Ground state of 14 particles with the Yukawa repulsion exp(−r)/r on a hemisphere

14 identical classical particles lie on the part z ≥ 0 of the sphere ρ² + z² = 1 (ρ is the distance from the z axis). Each of the 91 pairs adds v = exp(−r)/r, with r the straight-line distance. Enclose the lowest energy E₀ over all configurations.

Bounds, including the cost of any other n, are rounded outwards (lower ones down, upper ones up). Gaps come from the printed bounds.

The tangent in r² at r = 1.47 gives v ≥ 0.34958 − 0.089393r² (rounded outwards). All points lie in a ball of squared radius 1, so Σ_pairs r² ≤ 196, and E₀ ≥ 14.2. A regular 14-gon at ρ = 1 has the distances 0.445, 0.868, 1.247, 1.564, 1.802, 1.95, 2. Unrounded, they give v = 1.44, 0.484, 0.230, 0.134, 0.0916, 0.0730, 0.0677, so E₀ ≤ 34.9.

The best of 600 numerical descents (point group Cs), with its particles grouped by place on the meridian, and with distances and energies from the unrounded positions:
particles | ρ | z | azimuths φ (°) | nearest r | Σv within
5 | 0.659 | 0.752 | 28 100 172 244 316 | 0.774 | 4.1121
9 | 1 | 0 | 0 40 80 120 160 200 240 280 320 | 0.68 to 0.69 | 10.1317
Pairs between rows add 10.4691. The total, verified and rounded up, gives E₀ ≤ 24.7129.

Let K(x, x′) = Σ_m K_m(s, s′) cos m(φ − φ′), s being the place on the meridian. If each K_m is a positive semidefinite form in a few functions of s, then Σ_ij K, with i = j included, is a sum of squares. Subtracting it and sharing the one-body terms among the pairs gives E₀ ≥ 91 min [v − 2K(x, x′) + W(x) + W(x′)] with W = −K(x, x)/13. With functions adapted to the trial configuration above, a semidefinite program picks K at sampled positions, and the minimum is then bounded rigorously on small cells that cover all positions. Its dual, the relaxed optimum, is a pair distribution that no configuration need have. The table gives its (uncertified) particle count and mean z in zones cut midway between the rows above. Gaps are relative to 14a|v′(a)| = 17.5, with a = 0.681 the median nearest distance.
functions for m = 0, 1, … | relaxed optimum | lower bound | gap | seconds
3 2 1 | 2.48 at 0.81, 11.52 at ≈0 | 19.29 | 31% | 6.5
4 3 2 1 1 | 3.89 at 0.79, 10.11 at ≈0 | 22.84 | 11% | 6.5
5 4 3 3 2 2 1 | 4.69 at 0.77, 9.31 at ≈0 | 24.586 | 0.73% | 8.3
7 6 5 5 4 3 3 2 2 1 | 4.95 at 0.75, 9.05 at ≈0 | 24.7070 | 0.034% | 10
9 8 7 7 6 6 5 5 4 3 3 2 2 1 1 | 4.97 at 0.75, 9.03 at ≈0 | 24.7092 | 0.021% | 14

A harmonic costs nothing on a thin ring where its own sum vanishes. On the trial's largest row, the unrounded angles give Σ_ij cos m(φ − φ′) = 6×10⁻⁷, 0, 3×10⁻⁹, 0.003, 0.005, 3×10⁻⁹, 6×10⁻⁹, 5×10⁻⁵, 80.97, 5×10⁻⁵, 2×10⁻⁸, 1×10⁻⁷, 0.03, 0.04 for m = 1 to 14. Of the best kernel's gap of 0.0037 (with shares from unrounded values), 32% is the trial's Σ_ij K, led by m = 5 (16%), m = 4 (5%), m = 0 (4%) and m = 9 (4%). Passing from sampled positions to whole cells loses 62%, and the rest is pairs above the minimum.

The number n of particles with z > cos(23π/64) ≈ 0.428 is 5 in the trial and 4.97 in the best kernel's relaxed optimum. Once n is fixed, pairs with two, one or no particles there can have separate minima. For n = 5 a new kernel gives 10 × 0.2712391 + 45 × 0.2743715 + 36 × 0.2680781 ≥ 24.7099. One more kernel is made for n = 0 to 4 together and one for n = 6 to 14 together (34 s in all), and each n takes the best bound from any kernel, the earlier ones included:
n | E, at least
0 to 2 | 25.4747
3 | 25.2579
4 | 24.9362
5 | 24.7099
6 | 24.8983
7 | 25.2626
8 to 14 | 25.6233
Every ground state thus has n = 5, and any other n costs at least 0.18 more. In all, 24.7099 ≤ E₀ ≤ 24.7129, a gap of 0.017% against the tangent's 60%.